Classical Heisenberg spins on the NbO net, with J₁, J₃ and J₄

The infinite NbO net consists of the integer points (x, y, z) with one or two odd coordinates, with metric R² = x² + y² + z². Each site has a classical unit vector S in three dimensions, and H = Σ J Sᵢ·Sⱼ, counting each pair once, with couplings labelled by symmetry class.

class | R² | example | pairs per site
1 | 1 | (1,0,0) to (1,1,0) | 2
3 | 3 | (1,1,0) to (0,0,1) | 4
4 | 4 | (0,1,0) to (2,1,0), a site at its midpoint | 2

Bound the ground-state energy per site, E₀, for (J₁, J₃, J₄) = (20, −2, 5), (−8, 2, 1), (6, −3, −2) and (6, 2, 1).

Decimal bounds are rounded outwards (lower ones down, upper ones up). The field that saturates the spins is rounded up, and gaps come from the printed bounds.

The Luttinger–Tisza method relaxes |S| = 1 on every site to ⟨|S|²⟩ = 1 on average. The energy is then a quadratic form in Fourier modes, so E₀ ≥ min λ(k), where λ is the lowest eigenvalue of Λ = ½ Σ J e^(ik·r), summed over the separations r from one sublattice to another. Here k·r = ux + vy + wz, and the sublattices are those of (0,0,1), (0,1,0) and (1,0,0). The nonzero upper entries are
Λ₁₁ = 4J₃ cos u cos v cos w + J₄(cos 2u + cos 2v)
Λ₁₂ = J₁ cos u
Λ₁₃ = J₁ cos v
Λ₂₂ = 4J₃ cos u cos v cos w + J₄(cos 2u + cos 2w)
Λ₂₃ = J₁ cos w
Λ₃₃ = 4J₃ cos u cos v cos w + J₄(cos 2v + cos 2w)

Symmetric points of the zone, with some exact eigenvalues, are:
k₁ = (0°, 0°, 0°): 4J₃ + 2J₄ − J₁ (×2), 2J₁ + 4J₃ + 2J₄
k₂ = (180°, 0°, 0°): 2J₄ − 2J₁ − 4J₃, J₁ − 4J₃ + 2J₄ (×2)
k₃ = (90°, 90°, 0°): −2J₄, −J₁, J₁
k₄ = (90°, 90°, 90°): −2J₄ (×3)

For (20, −2, 5), in terms of each class's mean C = ⟨Sᵢ·Sⱼ⟩, the energy per site is E = 40C₁ − 8C₃ + 10C₄ ≥ −58. A squared sum of the spins a, b, c, … of a cluster is never negative, and averaging it over the cluster's symmetry images constrains these means. Brackets give the classes of its pairs. Elaborate squares can do better than simple ones, but are listed only where they match the best bound from λ.
On the tetrahedron a (1,−1,0), b (1,1,0), c (0,0,1), d (2,0,1) [ac, ad, bc, bd in class 3; ab, cd in 4], ⟨|a + b − c − d|²⟩ = 4 − 8C₃ + 4C₄, so L₁ = 1 − 2C₃ + C₄ ≥ 0.
On the straight row a (0,1,0), b (1,1,0), c (2,1,0) [ab, bc in 1; ac in 4], ⟨|a + 2b + c|²⟩ = 6 + 8C₁ + 2C₄, so L₂ = 3 + 4C₁ + C₄ ≥ 0. So E + 38 = 4L₁ + 6L₂ + 16(1 + C₁) ≥ 0.
In floating point, λ = −18, −22, −20, −10 at the symmetric points. The least found is −25.4564, at k = (134.7°, 45.3°, 45.3°). A grid of N steps along each reciprocal period misses at most B(2π/N)²/8, where B sums bounds on Λ's second derivatives in those phases. With B = 72, the grids N = 8, 64, 8192 (refined only where needed, in interval arithmetic) have the least λ = −25.4558, −25.4558, −25.45639, and so prove E₀ ≥ −31.1, −25.543, −25.4564, in 2 s.
Coplanar spins at azimuth k·r + φ on the site at r (one φ for each sublattice), with k = (134.7°, 45.3°, 45.3°), φ = (0°, 0°, 180°), all at polar angle 90° (as whenever none is given), have C = (−0.7033947, −0.3480145, −0.0104718) and E ≤ −25.4563. So −25.4564 ≤ E₀ ≤ −25.4563. Relative to the size of the upper bound, the gaps were 128% (bonds), 49% (squares) and 0.00039% (Luttinger–Tisza, all from the grid and rounding). The lower bound used only ⟨|S|²⟩ = 1, so it holds for every mode. The uniform mode has eigenvalue 42, so at magnetization M, E ≥ −25.4564 + 67.4564M², and a field h ≥ 134.92, which adds −hM, saturates the spins.

For (−8, 2, 1), E = −16C₁ + 8C₃ + 2C₄ ≥ −26.
On the sites of L₁, ⟨|a + b + c + d|²⟩ = 4 + 8C₃ + 4C₄, so L₃ = 1 + 2C₃ + C₄ ≥ 0.
On the tetrahedron a (1,0,0), b (0,1,0), c (1,1,0), d (0,0,1) [ac, bc in 1; ab, ad, bd in a further class 2, with R² = 2; cd in 3], ⟨|3c + d − 2a − 2b|²⟩ = 18 − 24C₁ + 6C₃, so L₄ = 3 − 4C₁ + C₃ ≥ 0. So E + 14 = 2L₃ + 4L₄ ≥ 0.
Here λ = −6, −14, −8, −2 at the symmetric points. The least found is −14, at k₂.
Coplanar spins with k = (180°, 0°, 0°), φ = (0°, 120°, 60°) have C = (1/2, −1, 1) and E = −14. So E₀ = −14. The gaps were 86% (bonds) and 0 (squares).

For (6, −3, −2), E = 12C₁ − 12C₃ − 4C₄ ≥ −28.
On the sites of L₄, ⟨|2a + 2b + 3c − d|²⟩ = 18 + 24C₁ − 6C₃, so L₅ = 3 + 4C₁ − C₃ ≥ 0. So E + 22 = 3L₅ + 9(1 − C₃) + 4(1 − C₄) ≥ 0.
Here λ = −22, −4, −6, 4 at the symmetric points. The least found is −22, at k₁.
Coplanar spins with k = (0°, 0°, 0°), φ = (0°, 120°, −120°) have C = (−1/2, 1, 1) and E = −22. So E₀ = −22. The gaps were 27% (bonds) and 0 (squares).

For (6, 2, 1), E = 12C₁ + 8C₃ + 2C₄ ≥ −22. Better, E + 18 = 2L₃ + 12(1 + C₁) + 4(1 + C₃) ≥ 0.
Here λ = 4, −18, −6, −2 at the symmetric points. The least found is −18, at k₂.
Collinear spins with k = (180°, 0°, 0°), φ = (0°, 0°, 180°) have C = (−1, −1, 1) and E = −18. So E₀ = −18. The gaps were 22% (bonds) and 0 (squares).